Moment hierarchy for the spin-1/2 Heisenberg model on a 1/3-depleted body-centred cubic lattice, J = (1, 0.5, 0.6)

Spins 1/2 sit on an infinite body-centred cubic lattice with 1/3 of its sites removed. Its 3D cell has four sites (A1, A2, B1, B2), and B2(0,1,0) is B2 shifted by (0,1,0) cells. Each cell's ten bonds form three symmetry classes:
class 1, J₁ = 1: A1–B2, A1–B2(0,1,0), A2–B1, A2–B1(0,−1,0) (making chains)
class 2, J₂ = 0.5: A1–A2(0,0,−1), A1–A2(0,1,−1) (making chains)
class 3, J₃ = 0.6: A1–B1, A1–B1(1,0,0), A2–B2, A2–B2(−1,0,0) (making chains)
H = Σ J Sᵢ·Sⱼ counts each bond once, with ħ = 1. Bound the ground-state energy per site, e.

Bounds and proved ranges are rounded outwards (lower ends down, upper ends up), and a tiny safety margin can shift even round values. Gaps and percentages come from the printed numbers.

Let c₁, c₂, c₃ be the means of ⟨S·S⟩ over each class. Then e = c₁ + 0.25 c₂ + 0.6 c₃. Squares give a first bound. Their four-spin terms cancel by S×S = iS, and an unbonded pair is given its extreme S·S.
Let S be A1's spin, and L₁ the sum over B2, B2(0,1,0), L₂ the sum over A2(0,0,−1), A2(0,1,−1) and L₃ the sum over B1, B1(1,0,0). For U = −2.56 S − 0.5 L₁ − 0.1 L₂ − 0.27 L₃ + iS×(L₁ + 0.21 L₂ + 0.54 L₃) and V = 1.28 + S·(L₁ + 0.21 L₂ + 0.54 L₃),
  0 ≤ U†·U + V² = 6.5536 + 8.24 S·L₁ + 2.0387 S·L₂ + 4.9464 S·L₃ + L₁² + 0.415 L₁·L₂ + 1.08 L₁·L₃ + 0.043075 L₂² + 0.2241 L₂·L₃ + 0.2916 L₃².
On average S·L₁ = 2c₁, S·L₂ = 2c₂, S·L₃ = 2c₃, L₁² ≤ 2, L₁·L₂ ≤ 1, L₁·L₃ ≤ 1, L₂² ≤ 2, L₂·L₃ ≤ 1 and L₃² ≤ 2, so 16.48 c₁ + 4.0774 c₂ + 9.8928 c₃ ≥ −10.94205.
Multiplying by 0.06068 gives e ≥ −0.66397 + R, with the remainder R = −0.000007 c₁ + 0.00259 c₂ − 0.0003 c₃ (rounded away from zero). Since c₁ ≤ 1/4, c₂ ≥ −3/4 and c₃ ≤ 1/4, R ≥ −0.00202. So e ≥ −0.6660.

Any state bounds e from above. These repeat a unit along the given cell vectors, perhaps with commuting or disjoint gates on top, so that interval arithmetic can evaluate them on the infinite lattice.
optimized unit | repeated by | e ≤
eight unentangled spins | (1,0,2) (1,0,0) (0,1,0) | −0.4625 + 10⁻⁶
eight spins with 20 commuting gates exp(−iθSᶻSᶻ), one a bond, in local axes | (1,0,2) (1,0,0) (0,1,0) | −0.5751
one 16-site cluster | (1,0,2) (1,0,0) (0,2,0) | −0.5477
one 16-site cluster joined by four 4-site gates | (1,1,0) (1,0,2) (1,−1,0) | −0.5826

The matrix ⟨P†Q⟩ over any list of operators is positive semidefinite in every state. A ground state averaged over symmetries keeps its energy, so entries can be equated under translations and 8 point operations, and many vanish or coincide by spin symmetries and time reversal. Optimizing over the remaining entries, or moments, is a semidefinite program, whose dual certificate is verified in interval arithmetic. Lists are centred on A1 and B1, with 1 included, and reach is the sum of an operator's sites' distances from the centre, in bonds. For example, with A1, B2, A2(0,0,−1) as sites 0 to 2, the matrix's real part, summed over components, includes
P \ Q | S₀ | S₁ | S₂ | iS₀×S₁ | iS₀×S₂
S₀ | 3/4 | c₁ | c₂ | −c₁ | −c₂
S₁ | c₁ | 3/4 | ⟨S₁·S₂⟩ | c₁ | 0
S₂ | c₂ | ⟨S₁·S₂⟩ | 3/4 | 0 | c₂
iS₀×S₁ | −c₁ | c₁ | 0 | 3/8 − (1/2)c₁ | (1/2)⟨S₁·S₂⟩
iS₀×S₂ | −c₂ | 0 | c₂ | (1/2)⟨S₁·S₂⟩ | 3/8 − (1/2)c₂

rung | operators added (how many at each centre) | moments | e ≥ | relative gap to −0.5826 | uncertified c₁, c₂, c₃ | seconds
1 | Sᵢ to reach 1 (7+5) | 12 | −1.3876 | 138% | −0.750, −0.750, −0.750 | <0.1
2 | Sᵢ to reach 3 (52+54) | 131 | −1.3876 | 138% | −0.750, −0.750, −0.750 | <0.1
3 | Sᵢ·Sⱼ on bonds to reach 3 (28+24) | 219 | −0.8988 | 54% | −0.502, −0.419, −0.487 | <0.1
4 | Sᵢ×Sⱼ on bonds to reach 3 (28+24) | 391 | −0.6297 | 8.1% | −0.394, −0.247, −0.290 | 0.2
5 | rank-2 SᵢSⱼ on bonds to reach 3 (28+24) | 391 | −0.6297 | 8.1% | −0.394, −0.247, −0.290 | 0.1
6 | products of spins two steps apart to reach 2 (90+63) | 1055 | −0.6162 | 5.8% | −0.392, −0.224, −0.281 | 0.9
7 | three-spin products to reach 2 (60+24) | 1263 | −0.6155 | 5.6% | −0.390, −0.226, −0.281 | 2
8 | Sᵢ to reach 4 (109+103); Sᵢ×Sⱼ on bonds to reach 5 (82+78); three-spin products to reach 3 (148+104) | 4479 | −0.6087 | 4.5% | −0.385, −0.226, −0.279 | 37
Rank 2 is the symmetric traceless part of the tensor product, and pairs two steps apart get all three products. Three-spin products live on connected triples, as Sᵢ(Sⱼ·Sₖ) and Sᵢ·(Sⱼ×Sₖ). The levels of a two-arm star require 2c₁ ≥ −1, but rungs 1, 2 and 3 have −1.500, −1.500 and −1.004. Rung 4 has −0.788.

Starting from rung 7's −0.6155, each group of operators is either dropped or extended by one shell, and the extensions' gains were used to choose rung 8:
operators | e ≥ if dropped | next reach (how many) | moments | e ≥ if extended
Sᵢ | −0.6327 | 4 (109+103) | 2318 | −0.6132
Sᵢ·Sⱼ on bonds | −0.6159 | 5 (82+78) | 1887 | −0.6154
Sᵢ×Sⱼ on bonds | −0.6267 | 5 (82+78) | 2495 | −0.6127
rank-2 SᵢSⱼ on bonds | −0.6155 | 5 (82+78) | 3119 | −0.6155
products of spins two steps apart | −0.6247 | not run | – | –
three-spin products | −0.6162 | 3 (148+104) | 1870 | −0.6140
Dropping Sᵢ costs most, 0.0172 or 52% of that rung's gap. Of the extensions that were run, that of Sᵢ×Sⱼ on bonds gains most, 0.0028 or 8.5% of that rung's gap. Adding Sᵢ·Sⱼ on bonds gained 0.4888 at first, but only 0.0004 of that is lost by dropping them now.

Rung 8 raises the −0.6660 worked out above to −0.6087, with a separate certificate that isn't printed. So −0.6087 ≤ e ≤ −0.5826, which is 0.1201 to 0.1462 below the unentangled state's −0.4625. Quantum Monte Carlo on 864 sites at temperature 1/40 gives an uncertified −0.5914 ± 0.0002, 66% of the way from the lower bound to the upper. Minimizing and maximizing a mean under rung 7 and e ≤ −0.5826 bounds it too.
symmetry-averaged mean | rung 8, uncertified | best trial state | proved range
c₁ | −0.385 | −0.369 | −0.451 to −0.295
c₂ | −0.226 | −0.197 | −0.350 to −0.023
c₃ | −0.279 | −0.275 | −0.381 to −0.148
S·S on A1–B1(0,0,−1) (2 steps) | 0.188 | not run | ≥ −0.028
S·S on A1–A2 (2 steps) | 0.201 | not run | 0.085 to 0.246
S·S on A1–A1(0,0,1) (3 steps) | −0.170 | not run | −0.322 to 0.097
S·S on A1–B1(0,1,0) (3 steps) | −0.194 | not run | not run
S·S on A1–B1(1,0,−1) (4 steps) | 0.173 | not run | not run

At other values of the spin S, rung 7 and a state with commuting gates, its repeating unit and angles chosen afresh for each row, give these bounds, beside the rung's uncertified means, all divided by S²:
S | e/S² ≥ | e/S² ≤ | relative gap | c₁ | c₂ | c₃ | S·S on A1–B1(0,0,−1)
1 | −2.1341 | −2.0613 | 3.5% | −1.24 | −0.98 | −1.08 | 0.89
3/2 | −2.0347 | −1.9880 | 2.3% | −1.15 | −0.99 | −1.05 | 0.93
2 | −1.9869 | −1.9524 | 1.8% | −1.11 | −1.00 | −1.04 | 0.95
5/2 | −1.9587 | −1.9314 | 1.4% | −1.09 | −1.00 | −1.03 | 0.96
3 | −1.9402 | −1.9176 | 1.2% | −1.07 | −1.00 | −1.03 | 0.97